The head of the 1 ← 0 band of ⁹Be⁷⁴Ge

For the ³Σ⁻ state of ⁹Be⁷⁴Ge, with electron spin ignored, let ρ = r/(2.19 Å) > 0 be the scaled bond length and z = 1 − 1/ρ. At rotational quantum number J, in cm⁻¹,

H_J = 0.4376(−d²/dρ² + J(J + 1)/ρ²) + V, V = 143300z² − 170000z³ − 366000z⁴ − 277000z⁵ + 3700000z⁶.

The constant B = 0.4376 belongs to the reduced mass 8.0328 u. V was fitted to CCSD(T)/def2-TZVPP energies from 1.86 to 2.75 Å (rms error 4 cm⁻¹ about its unrounded minimum) and made to keep a single well outside that range; the rounded numbers define H_J.

Its eigenvalues are E(v, J), v = 0, 1, …. The R branch has lines R(J) = E(1, J + 1) − E(0, J). Find a J at which they stop rising and turn back, and prove it. All claims are about this model, not about experiment.

Bounds, including derived ones, are rounded outwards (lower ones down, upper ones up). Widths come from the rounded bounds, not all of which are printed.

An uncertified grid solution has rotational constants B₀ = 0.435054 and B₁ = 0.429825. With m = J + 1 the lines are then near 489.37 + 0.864879m − 0.005229m², highest at J ≈ 81.7. The centrifugal term −4Dm³, with D = 0.4376²/143300 = 1.34×10⁻⁶, moves this to 73.2, and the grid's own lines peak at J = 69. A proof needs opposite signs for

R(69) − R(68) = E(1, 70) − E(1, 69) − E(0, 69) + E(0, 68),
R(70) − R(69) = E(1, 71) − E(1, 70) − E(0, 70) + E(0, 69).

Upper bounds alone decide neither. Sharp lower bounds up to v = 1 need a rough one on v = 2. Sturm's theorem gives V ≥ 76800(z + 0.009)² − 14 on z < 1. This Kratzer potential has the exact levels 76800·1.009²·(1 − g/n²) − 14, with g = 76800/0.4376 = 175502.742 and n = v + ½ + √(g + (J + ½)²). Hence E(2, 68) ≥ 2911.1 (n = 426.993807), E(2, 69) ≥ 2968.3 (n = 427.156322), E(2, 70) ≥ 3026.3 (n = 427.321130) and E(2, 71) ≥ 3085.1 (n = 427.488226).

At J = 70, the 2 functions ρ^(548.5 + k) exp(−536ρ), k = 0, 1, have Ritz values θ = 2377.44, 2840.17, rounded up. The residuals (H − θᵢ)φᵢ of the Ritz vectors have the Gram matrix

G ≈ [162.9, −53.78; −53.78, 613.2].

The distances to 3026.3 are d = 648.9, 186.1. Lehmann's lower bounds are the eigenvalues of the matrix form of Temple's formula,

θᵢδᵢⱼ − Gᵢⱼ/√(dᵢdⱼ) ≈ [2377.18, 0.15; 0.15, 2836.87],

namely E(0, 70) ≥ 2377.18 and E(1, 70) ≥ 2836.86.

The table's first two rows take their upper bounds from ρ^548.5 to ρ^549.5, times exp(−536ρ), and each later row adds one power at either end. Widths of enclosures are relative to 2B = 0.8752, the spacing of lines near the band's origin. Bounds that are not printed are kept to 7 decimals. Lehmann's times leave out optimizing the Kratzer potential and the exponents.

lower bounds | width of E(0, 70) | width of E(1, 70) | R(69) − R(68) | R(70) − R(69) | time
Kratzer | 6790% | 19000% | [−226, 227] | [−226, 227] | 200 ms
Lehmann, 2 functions | 30% | 378% | [−3.7, 3.7] | [−3.7, 3.6] | 30 ms
Lehmann, 4 functions | 0.11% | 362% | [−3.2, 3.2] | [−3.2, 3.2] | 20 ms
Lehmann, 6 functions | 0.032% | 0.83% | [−0.007, 0.009] | [−0.023, −0.006] | 30 ms
Lehmann, 8 functions | 6.9×10⁻⁵% | 0.14% | [0.0000, 0.0024] | [−0.0156, −0.0129] | 40 ms
Lehmann, 10 functions | 2.3×10⁻⁵% | 0.0019% | [0.001294, 0.001326] | [−0.014193, −0.014157] | 40 ms
Lehmann, 12 functions | 1.1×10⁻⁵% | 9.1×10⁻⁵% | [0.0013100, 0.0013116] | [−0.0141748, −0.0141729] | 50 ms

Both signs are first decided with 10 functions. The last row gives

J | E(0, J) | E(1, J + 1) | R(J)
68 | [2260.0361434, 2260.0361435] | [2781.4626439, 2781.4626445] | [521.4265004, 521.4265011]
69 | [2318.2818854, 2318.2818855] | [2839.7096966, 2839.7096974] | [521.4278111, 521.4278120]
70 | [2377.3182202, 2377.3182203] | [2898.7318575, 2898.7318584] | [521.4136372, 521.4136382]

So the R branch of ⁹Be⁷⁴Ge turns back at J = 69, about 32.1 cm⁻¹ above the band's origin. The rigid estimate 81.7 is 13 lines too late, and the corrected one, 73.2, is 4 lines too late.

Gaps and ratios use the printed bounds unless stated. Intermediate decimals and uncertified values are each rounded from full precision, but the formula for the lines and both estimates of J use the printed constants.